A stack of four layers of electrons

Fermions with the Coulomb interaction fill parallel planes, each with density 1/(πr_s²) and a neutralizing background in that plane, with no tunnelling. In Hartree units, we bound the ground-state energy per particle, ε, for d = 1.5, 4 and 8.

Layer | Height z | Charge | r_s | Flavours | Principal masses
1 | 0 | −1 | 5 | 4 | 1, 5
2 | d | −1 | 3 | 2 | 1
3 | 2d | −1 | 4 | 4 | 1
4 | 3d | −1 | 6 | 1 | 5

Bounds on ε are rounded outwards (lower ones down, upper ones up). Gaps and the trial's gain come from the printed numbers.

A layer with ν flavours has kinetic energy at least t = 1/(ν m r_s²), and its Fermi sea has the exchange energy −8/(3π√ν r_s), with m the masses' geometric mean and exchange reduced by the ellipse. From above, each layer is independently a sea, a polarized sea or a crystal (a polarized determinant of Gaussians on a triangular lattice). Let x be its share of the particles.

Layer | Share x | t | Exchange | Best state | Kinetic | Potential
1 | 144/869 | 0.00447 | −0.0816 | crystal | 0.0344 | −0.1887
2 | 400/869 | 0.0556 | −0.200 | polarized | 0.1111 | −0.2829
3 | 225/869 | 0.0156 | −0.106 | crystal | 0.0787 | −0.2292
4 | 100/869 | 0.00556 | −0.141 | crystal | 0.0154 | −0.1713
So Σxt = 0.0310 and ε ≤ −0.161.

From below (Onsager, Lieb–Narnhofer), smear each charge of layer i, and its background, over a ball of radius Rᵢ, and let zᵢⱼ be the layers' distances. By Newton's theorem that can only lower repulsion. The smeared energy is positive, once the self-energies 3x/(5R) are added. A sheet's potential is −2πn|z|, so unsmearing the backgrounds costs xᵢ⟨|zᵢⱼ + h − h′| − zᵢⱼ⟩/r_s,j² for each ordered pair of layers, h and h′ being heights in their balls. Within a layer that's 18xR/(35r_s²). For hollow shells 3/5 and 18/35 become 1/2 and 2/3.

d = 1.5 | 1 | 2 | 3 | 4
R | 2.9 | 2.5 | 2.7 | 3.3
R/r_s | 0.58 | 0.83 | 0.68 | 0.55
self-energy | 0.0343 | 0.1105 | 0.0575 | 0.0209
own background | 0.0099 | 0.0658 | 0.0225 | 0.0054
The overlap 2–3 (2.5 + 2.7 > 1.5) costs 0.0188, 1–2 (2.9 + 2.5 > 1.5) costs 0.0134, 3–4 (2.7 + 3.3 > 1.5) costs 0.0069, 2–4 (2.5 + 3.3 > 3) costs 0.0017 and 1–3 (2.9 + 2.7 > 3) costs 0.0011. The remaining overlap 1–4 costs less than 0.0001. So ε ≥ 0.0310 − 0.2232 − 0.1036 − 0.0420, which certifies −0.338.

d = 4 | 1 | 2 | 3 | 4
R | 4.2 | 3 | 3.7 | 4.8
R/r_s | 0.84 | 1.0 | 0.93 | 0.80
self-energy | 0.0237 | 0.0921 | 0.0420 | 0.0144
own background | 0.0143 | 0.0789 | 0.0308 | 0.0079
The overlap 3–4 (3.7 + 4.8 > 4) costs 0.0021, 1–2 (4.2 + 3 > 4) costs 0.0021 and 2–3 (3 + 3.7 > 4) costs 0.0019. So ε ≥ 0.0310 − 0.1722 − 0.1319 − 0.0061, which certifies −0.280.

d = 8 | 1 | 2 | 3 | 4
R | 5.4 | 3.2 | 4.3 | 6.3
R/r_s | 1.1 | 1.1 | 1.1 | 1.1
self-energy | 0.0184 | 0.0863 | 0.0361 | 0.0110
own background | 0.0184 | 0.0842 | 0.0358 | 0.0104
The overlaps 1–2 and 3–4 together cost less than 0.0001. So ε ≥ 0.0310 − 0.1518 − 0.1488 − 0.0001, which certifies −0.270.

ε ≥ | d = 1.5 | d = 4 | d = 8
equal shells | −0.358 (R = 2.1) | −0.297 (R = 2.8) | −0.290 (R = 3.1)
unequal shells | −0.355 | −0.292 | −0.282
unequal balls | −0.338 | −0.280 | −0.270
best gap/0.192, the trial's gain over Σxt | 92% | 62% | 57%